Magnetization steps of spins 3/2 on a centred wheel with 8 spokes

All 9 sites have spin s = 3/2. H = Σ J Sᵢ·Sⱼ over 16 bonds:
J = 1 on 1–2, 1–8, 1–9, 2–3, 2–9, 3–4, 3–9, 4–5, 4–9, 5–6, 5–9, 6–7, 6–9, 7–8, 7–9, 8–9
Bound the lowest energy E(S) of each total spin. With M the total Sᶻ, which M are provably the ground state's in H − hM?

Bounds on E(S) are rounded outwards (lower ones down, upper ones up). Gaps, steps and percentages come from the printed numbers.

The polarized state has E(27/2) = 16×2.25 = 36. A magnon Σ uᵢS⁻ᵢ lowers this by ε if εuᵢ = Σⱼ J sⱼ(uᵢ − uⱼ). Here Σⱼ J sⱼ is 4.5 on {1…8} and 12 on {9}, which leads to ε(ε − 9/2)²(ε − 15/2)(ε − 27/2)(ε² − 9ε + 63/4)² = 0. The largest ε is 13.5. With each spin split into 2s spins 1/2, magnons are bosons whose hard cores and SᶻSᶻ repulsion (J > 0) only raise the energy, so E(27/2 − k) ≥ 36 − 13.5k, and ε is the saturation field. A mode with this ε has u = 1 on {1…8} and −8 on {9}.

For S = 21/2, split H − (109/10)M into solvable pieces and their symmetry images, whose minima add up to a lower bound. S(A) sums the spins on the sites A, and a ⊗ b → c gives the sizes of two spins and of their sum. M′ is a piece's own M:
  (19/20) S₁·S₂ − (57/20)M′ is least at 3/2 ⊗ 3/2 → 2: (19/20)×(−3/4) − (57/20)×2 = −513/80; likewise S₁·S₈, S₂·S₃, S₃·S₄, S₄·S₅, S₅·S₆, S₆·S₇ and S₇·S₈
  (9/10) S₉·S(1,3,5,7) − (99/20)M′ is least at 3/2 ⊗ 6 → 9/2: (9/10)×(−21/2) − (99/20)×(9/2) = −1269/40; likewise S₉·S(2,4,6,8)
  (1/40) S(1,2,9)² − (1/8)M′ is least at spin 3/2: (1/40)×(15/4) − (1/8)×(3/2) = −3/32 [8 images]
Bonds in several pieces get their full J: 19/20 + 1/20 = 1 on 1–2; 9/10 + 2×1/20 = 1 on 1–9 (and bonds equivalent by symmetry). The pieces' fields total 99/20 + 2×57/20 + 2×1/8 = 109/10 on 1…8; 2×99/20 + 8×1/8 = 109/10 on 9. Subtract the squares' s(s+1) terms, 9/4. The sum is −8×513/80 − 2×1269/40 − 8×3/32 − 9/4 = −471/4, so at M = S, E(S) ≥ −471/4 + (109/10)S.

A moment bound minimizes ⟨H⟩ requiring only ⟨O†O⟩ ≥ 0 for spin polynomials O of a given degree (at degree 3, scalars and vectors on connected sites), and that S² acts as S(S+1) in the moments used. From degree 2 it also uses two facts about a sector's lowest state: ⟨[H, Sᵢ·Sⱼ×Sₖ]⟩ = 0, and ⟨[O, [H, O]]⟩ ≥ 0 for O = Σ c Sᵢ·Sⱼ. At S = 21/2 the sizes are 5 (<0.1 s), 64 (<0.1 s) and 334 (0.8 s) moments. Certified bounds on E(S), with the pieces retuned for each S:
S | multiplets | magnons ≥ | pieces ≥ | degree 1 ≥ | degree 2 ≥ | degree 3 ≥ | trial ≤
25/2 | 8 | 22.500 | 21.428 | −3.203 | 22.499 | 22.499 | 22.500
23/2 | 36 | 9.000 | 8.235 | −8.484 | 9.999 | 9.999 | 10.001
21/2 | 120 | −4.500 | −3.300 | −13.265 | −1.501 | −1.501 | −1.499
19/2 | 321 | −18.000 | −9.786 | −17.546 | −6.227 | −6.001 | −5.999
17/2 | 720 | −31.500 | −14.700 | −21.326 | −10.456 | −10.196 | −10.147
15/2 | 1392 | −45.000 | −19.500 | −24.606 | −14.184 | −13.886 | −13.824
13/2 | 2352 | −58.500 | −24.000 | −27.386 | −17.409 | −17.093 | −17.025
11/2 | 3501 | −72.000 | −26.667 | −29.665 | −20.126 | −19.815 | −19.741
9/2 | 4600 | −85.500 | −29.334 | −31.442 | −22.332 | −22.040 | −21.964
7/2 | 5300 | −99.000 | −32.000 | −32.718 | −24.023 | −23.759 | −23.687
5/2 | 5256 | −112.500 | −33.000 | −33.490 | −25.193 | −24.967 | −24.902
3/2 | 4269 | −126.000 | −33.000 | −33.751 | −25.835 | −25.650 | −25.596
1/2 | 2400 | −139.500 | −33.000 | −33.464 | −25.940 | −25.900 | −25.756
At S = 1/2 the degree 3 minimization didn't converge, so that bound holds but may be needlessly low.

Relative to the spectrum's width, about 36 + 25.756 = 61.756, the worst gaps to the trial energies are 184% for magnons (at S = 1/2), 13% for pieces (at S = 7/2), 42% for degree 1 (at S = 25/2), 0.62% for degree 2 (at S = 11/2) and 0.23% for degree 3 (at S = 1/2).

M = S is lowest wherever its trial energy − hS is below the lower bound − hS′ of every other spin S′. That proves these steps below saturation:
  M = 1/2 between h = 0 and −25.65 + 25.756 = 0.106
  M = 3/2 between h = −25.596 + 25.9 = 0.304 and −24.967 + 25.596 = 0.629
  M = 5/2 between h = −24.902 + 25.65 = 0.748 and −23.759 + 24.902 = 1.143
  M = 7/2 between h = −23.687 + 24.967 = 1.28 and −22.04 + 23.687 = 1.647
  M = 9/2 between h = −21.964 + 23.759 = 1.795 and −19.815 + 21.964 = 2.149
  M = 11/2 between h = −19.741 + 22.04 = 2.299 and −17.093 + 19.741 = 2.648
  M = 13/2 between h = −17.025 + 19.815 = 2.79 and −13.886 + 17.025 = 3.139
  M = 15/2 between h = −13.824 + 17.093 = 3.269 and −10.196 + 13.824 = 3.628
  M = 17/2 between h = −10.147 + 13.886 = 3.739 and −6.001 + 10.147 = 4.146
  M = 19/2 between h = −5.999 + 10.196 = 4.197 and −1.501 + 5.999 = 4.498
  M = 21/2 between h = −1.499 + 6.001 = 4.502 and 9.999 + 1.499 = 11.498
  M = 23/2 between h = 10.001 + 1.501 = 11.502 and 22.5 − 10.001 = 12.499
  M = 25/2 between h = 22.5 − 9.999 = 12.501 and 36 − 22.5 = 13.5
The widest of these, at 7/9 of the full M, spans 52% of the saturation field.